C–H stretches of 1,3-oxathietane with 4 quanta

In 1,3-oxathietane (SMILES C1OCS1), take 2 C–H bonds that share their C atom, namely those of one CH₂ group, and no other motion. With Δrᵢ a bond's extension and Morse parameters a = 1.99 Å⁻¹, let xᵢ = aᵢΔrᵢ ∈ ℝ, pᵢ = −i∂/∂xᵢ and yᵢ = 1 − exp(−xᵢ). Masses, angles and B3LYP/def2-SVP force constants, rounded, give in cm⁻¹

H = 71.8(p₁² + p₂²) − 3.74p₁p₂ + 32500(y₁² + y₂²) + 800y₁y₂.

With eigenvalues E₀ ≤ E₁ ≤ … counted by multiplicity, enclose the cluster E₁₀ to E₁₄, in which the bonds share 4 quanta. All claims are about this model, not about experiment.

Bounds, including derived ones and the highest Ritz value, are rounded outwards (lower ones down, upper ones up), and the fraction paid for each cross term is rounded up. Percentages come from the printed numbers.

Uncoupled, the Morse levels are 3055.160(v + ½) − 71.8(v + ½)². In products of those states the cluster's diagonal energies are 13807.9 for |40⟩, |04⟩; 14244.0 for |31⟩, |13⟩; 14389.3 for |22⟩. Moving one quantum gives elements such as ⟨40|H|31⟩ = −34.5 and ⟨31|H|22⟩ = −42.5; for harmonic bonds 1 and 2 with a single quantum it would be −1.87·21.28 + 400/21.28 = −21.0, where 21.28 is √(32500/71.8). The eigenvalues of this block are the usual local-mode estimate, and are not bounds.

To count levels, pay for each cross term out of its two squares (2|ab| ≤ a² + b²). That leaves 0.973 of the pᵢ² terms and 0.987 of the yᵢ² terms, so H is at least a sum of Morse oscillators with levels 2993.980(v + ½) − 69.8614(v + ½)². It gives E₁₀ ≥ 13537.7, which is 265 too low. But it has just 15 states with at most 4 quanta, and the lowest of the others, |05⟩, proves E₁₅ ≥ 15833.1.

That is 1420 above the highest Ritz value in those 15 products, 14412.79, so Temple's inequality, with that Ritz vector's variance, gives E₁₄ ≥ 14395.68. For the other levels it would divide by spacings inside the cluster. Lehmann's method needs only the outer gap: if (H − λ)(H − 15833.1) is negative on a j-dimensional space, then E_(15−j) > λ. The table gives the distance between Lehmann's and Ritz's bounds before rounding (but with their floating-point margins), for three levels and for the widest in the cluster, which is also given relative to the cluster's spread of 606.

quanta in the basis | functions | E₀ | E₁₀ | E₁₄ | widest | widest/spread | time
≤ 4 | 15 | 0.00020 | 7.0 | 17 | 17 | 2.8% | 20 ms
≤ 6 | 28 | 4.2×10⁻⁶ | 1.4 | 2.2 | 3.6 | 0.59% | 20 ms
≤ 8 | 45 | 5.0×10⁻⁷ | 0.055 | 0.067 | 0.11 | 0.018% | 30 ms
≤ 10 | 66 | 4.4×10⁻⁷ | 0.0037 | 0.0033 | 0.0042 | 0.00069% | 50 ms

The best enclosures are 3019.15171 ≤ E₀ ≤ 3019.15172 and the following. The last column is the Ritz state's weight on products with all quanta in one bond, uncertified.

level | enclosure | block's eigenvalue | which is | weight
E₁₀ | [13802.4585, 13802.4623] | 13805.02 | too high | 0.99
E₁₁ | [13802.6391, 13802.6429] | 13805.20 | too high | 0.99
E₁₂ | [14220.0804, 14220.0847] | 14222.79 | too high | 0.01
E₁₃ | [14246.6175, 14246.6218] | 14249.25 | too high | 0.01
E₁₄ | [14408.2578, 14408.2612] | 14410.79 | too high | 0.0002

The same calculation encloses the lower clusters. The lowest 2 levels of a cluster span [39.052, 39.053] with 1 quantum, [10.912, 10.913] with 2, [1.5913, 1.5919] with 3 and [0.1768, 0.1844] with 4. So for these C–H bonds the span provably shrinks from 1 to 4 quanta.

Gaps and ratios use the printed bounds unless stated. Intermediate decimals and uncertified values are each rounded from full precision.